A particle in a polyomino of 15 squares with one partition

· A B · ·
C D E F ·
G H I J ·
K L M N O

A to O are unit squares. A wall of zero thickness stands between A and D. Bound the lowest eigenvalue λ of the continuum −∇² in the lettered region, with ψ = 0 on its walls. Where is the coarse lower bound's slack?

Bounds are rounded outwards (lower ones down, upper ones up). Gaps come from the printed bounds.

Enlarging the region lowers λ, so the enclosing 5×4 box gives λ ≥ π²(1/25 + 1/16) ≥ 1.011. Rounding it into a disc of the same area 15 also lowers it (Faber–Krahn), so λ ≥ 2.4048²π/15 ≥ 1.211. Along a wall-to-wall chord of length ℓ, the kinetic energy is at least π²/ℓ² per unit probability. Summed over the axis-parallel chords through a point, 1/ℓ² is 1/25 + 1/16 = 41/400 in M; 1/16 + 1/16 = 1/8 in E and I; 1/25 + 1/9 = 34/225 in K, L and N; 1/16 + 1/9 = 25/144 in C, D, F, G, H and J; 1/16 + 1/4 = 5/16 in B; 1/25 + 1 = 26/25 in O; and no less in A. So λ ≥ 41π²/400 ≥ 1.011.

The inscribed 4×3 rectangle CDEFGHIJKLMN gives λ ≤ 25π²/144 ≤ 1.714. A better trial state mixes the normalized ground states of three rectangles, each extended by zero: u₁ on CDEFGHIJKLMN (4×3, level 1.714), u₂ on KLMNO (5×1, level 10.27) and u₃ on BEIM (1×4, level 10.49). Where they overlap, (∫uᵢuⱼ, ∫∇uᵢ·∇uⱼ) is (0.332, 0.497) for u₁u₂; (0.516, 0.638) for u₁u₃; (0.135, 0.138) for u₂u₃. These are rounded to the safe side, and ψ = 100u₁ + u₂ + 3u₃ has ∫ψ² ≥ 10386.81 and ∫|∇ψ|² ≤ 17727.708, so λ ≤ 1.707.

Hersch's method gives each shared edge its own number p, and adds p∫ψ² over that edge to the energy on one side and −p∫ψ² on the other, which changes nothing in total. Each square then separates into intervals with these Robin coefficients at their ends (∞ at walls), and λ is at least the lowest square's level. The table gives each interval's two coefficients and its ground state, with rounded constants and coordinates measured within the square, and adds up the exact levels, each rounded down.

square | x ends: ground state | y ends: ground state | level ≥
A | (∞, −2.89): sinh(2.87x) | (∞, ∞): sin(πy) | −8.246 + 9.869 = 1.623
B | (2.89, ∞): sin(2.44(1−x)) | (−2.15, ∞): sinh(2.08(1−y)) | 5.955 − 4.346 = 1.609
C | (∞, −0.83): sin(0.702x) | (−0.6, ∞): sin(1.05(1−y)) | 0.492 + 1.108 = 1.600
D | (0.83, −0.33): sin(0.440x + 0.49) | (−0.48, ∞): sin(1.19(1−y)) | 0.193 + 1.407 = 1.600
E | (0.33, 1.03): cos(1.07x − 0.30) | (−0.45, 2.15): sin(0.680(1−y) + 0.31) | 1.139 + 0.462 = 1.601
F | (−1.03, ∞): sinh(0.301(1−x)) | (−0.36, ∞): sin(1.30(1−y)) | −0.091 + 1.692 = 1.601
G | (∞, −0.83): sin(0.702x) | (0.63, 0.6): cos(1.06y − 0.54) | 0.492 + 1.113 = 1.605
H | (0.83, −0.04): cos(0.771x − 0.82) | (0.63, 0.48): cos(1.01y − 0.56) | 0.593 + 1.010 = 1.603
I | (0.04, 0.7): cos(0.782x − 0.051) | (0.64, 0.45): cos(0.996y − 0.57) | 0.610 + 0.991 = 1.601
J | (−0.7, ∞): sin(0.921(1−x)) | (0.44, 0.36): cos(0.865y − 0.47) | 0.847 + 0.748 = 1.595
K | (∞, −0.8): sin(0.759x) | (∞, −0.63): sin(1.02y) | 0.576 + 1.031 = 1.607
L | (0.8, −0.03): cos(0.767x − 0.81) | (∞, −0.63): sin(1.02y) | 0.588 + 1.031 = 1.619
M | (0.03, 0.7): cos(0.774x − 0.039) | (∞, −0.64): sin(1.00y) | 0.599 + 1.005 = 1.604
N | (−0.7, 2.89): sin(0.310(1−x) + 0.11) | (∞, −0.44): sin(1.23y) | 0.096 + 1.503 = 1.599
O | (−2.89, ∞): sinh(2.87(1−x)) | (∞, ∞): sin(πy) | −8.246 + 9.869 = 1.623

Hence λ ≥ 1.595, set by J. Subdividing tightens this. Each row below uses the optimal p on its grid for the lower bound, and Rayleigh–Ritz with piecewise biquadratic functions for the upper one. Graded parts grow as 1:3:5:… from both ends.

parts per side | numbers p | functions | lower | upper | gap/upper | time
1 | 20 | 41 | 1.603 | 1.660 | 3.4% | 9 ms
2 equal | 100 | 201 | 1.618 | 1.653 | 2.1% | 20 ms
4 equal | 440 | 881 | 1.631 | 1.649 | 1.1% | 50 ms
8 equal | 1840 | 3681 | 1.6384 | 1.6471 | 0.53% | 0.2 s
8 graded | 1840 | 3681 | 1.6422 | 1.6460 | 0.23% | 0.2 s
16 graded | 7520 | 15041 | 1.6445 | 1.6457 | 0.073% | 0.9 s

The certificate's 1.595 closes 88% of the gap between Faber–Krahn's 1.211 and the upper bound 1.6457.

With undivided squares, the best p makes all 15 levels equal, and their Lagrange multipliers act as probabilities. On the best trial state the 15 inequalities have a total slack of 1.6457 − 1.603 ≈ 0.043. The shares, uncertified, are:

square | multiplier | trial probability | slack
I | 24.4% | 24.9% | 0.8%
H | 22.6% | 23.4% | 0.8%
E | 11.8% | 10.3% | 59.3%
D | 8.3% | 8.2% | 8.6%
M | 7.2% | 7.6% | 0.1%
L | 6.8% | 7.2% | <0.1%
J | 6.0% | 5.8% | 1.7%
G | 4.7% | 5.0% | 0.1%
F | 2.3% | 2.1% | 3.5%
N | 2.1% | 2.0% | 10.5%
C, K (each) | 1.5% | 1.6% | <0.1%
B | 0.6% | 0.3% | 10.0%
O | 0.1% | <0.1% | 1.4%
A | 0.1% | <0.1% | 3.2%